Two spinless fermions in a double well, in one dimension

Two spinless fermions (ħ = m = 1) move in the continuum on the whole line, in the potential v(x) = −3 exp(−(x + 1.5)²) − 2 exp(−(x − 1.5)²). They have the Rydberg-dressed repulsion w(r) = 2/[1 + r⁶]. E is the lowest level, and E′ the second level.

Bounds, including those on v and orbital energies, are rounded outwards (lower ones down, upper ones up). Gaps come from the printed numbers.

Cutting the line at ±18 with Neumann conditions can only lower E, and v ≥ −0.001 outside. With one or two particles out there, their repulsion dropped and the rest bounded as below, the energy is at least −1.973 − 0.001 = −1.974 or −2 × 0.001 = −0.002. So a lower bound for |x| < 18 holds on the whole line, up to −1.974.

Inside the cuts, orbitals 1 to 4 have energies of at least −1.9725, −1.2029, −0.4018, −0.0045. Dropping w gives E ≥ −1.9725 − 1.2029 = −3.1754.

A preliminary trial state gives E ≤ −3.14. Bazley's inequality w ≥ P[P(w + c)⁻¹P]⁻¹P − c holds for any projection P and shift c > 0. If P keeps the orbital products with energy under the cutoff −3.14 + c, all others stay at or above −3.14, and a finite matrix gives the bound. For the orbitals (1,2) alone, ⟨w⟩ ≈ 0.073 − 0.027 ≈ 0.046 would become 1/0.9724 − 1 ≈ 0.028 at c = 1. The cutoff −2.14 keeps (1,2) and (1,3), where 1/(w + 1) ≈ [[0.972, −0.045], [−0.045, 0.753]]. From unrounded entries and orbital energies, H becomes [[−3.144, 0.062], [0.062, −2.042]], which gives −3.148. The best trial state's main configurations in the first eight orbitals have these uncertified weights.
orbitals | energy | in that matrix's lowest state | in the best trial state
(1,2) | −1.9725 − 1.2029 = −3.1754 | 0.9969 | 0.9937
(1,3) | −1.9725 − 0.4018 = −2.3743 | 0.0031 | 0.0044
(2,3) | −1.2029 − 0.4018 = −1.6047 | left out | 0.0007
all others | – | under 0.0005 | 0.0012

Rayleigh–Ritz with walls at ±18 gives upper bounds, and gaps are relative to w's effect, 0.0337.
c | cutoff | Neumann states | lower | upper | gap | time
1 | −2.14 | 2 | −3.148 | −3.135 | 39% | 90 ms
1.5 | −1.64 | 11 | −3.1452 | −3.1366 | 26% | 80 ms
3 | −0.14 | 48 | −3.1428 | −3.1397 | 9.2% | 0.12 s
5 | 1.86 | 246 | −3.14194 | −3.14103 | 2.7% | 0.22 s
10 | 6.86 | 763 | −3.141718 | −3.141651 | 0.20% | 1.7 s
At the fixed cutoff 1.86, c = 0.25 gives −3.14775, c = 2.5 gives −3.14266, c = 5 gives −3.14194 and c = 5.5 gives only the omitted states' 1.86 − 5.5 = −3.64. Altogether −3.141718 ≤ E ≤ −3.141651.

The same method encloses the other state.
state | bound without w (inside the cuts) | main orbitals and weight | lower | upper | minus E
second level | −2.3743 | (1,3), 65% | −2.04816 | −2.04775 | [1.093491, 1.093968]

Other repulsions give:
w | E | E′ − E
0.2/[1 + r⁶] | [−3.17084, −3.17082] | [0.84846, 0.84858]
0.5/[1 + r⁶] | [−3.16483, −3.16478] | [0.91195, 0.91246]
1/[1 + r⁶] | [−3.15608, −3.15596] | [0.99656, 0.99788]
3/[1 + r⁶] | [−3.13013, −3.12969] | [1.12729, 1.12893]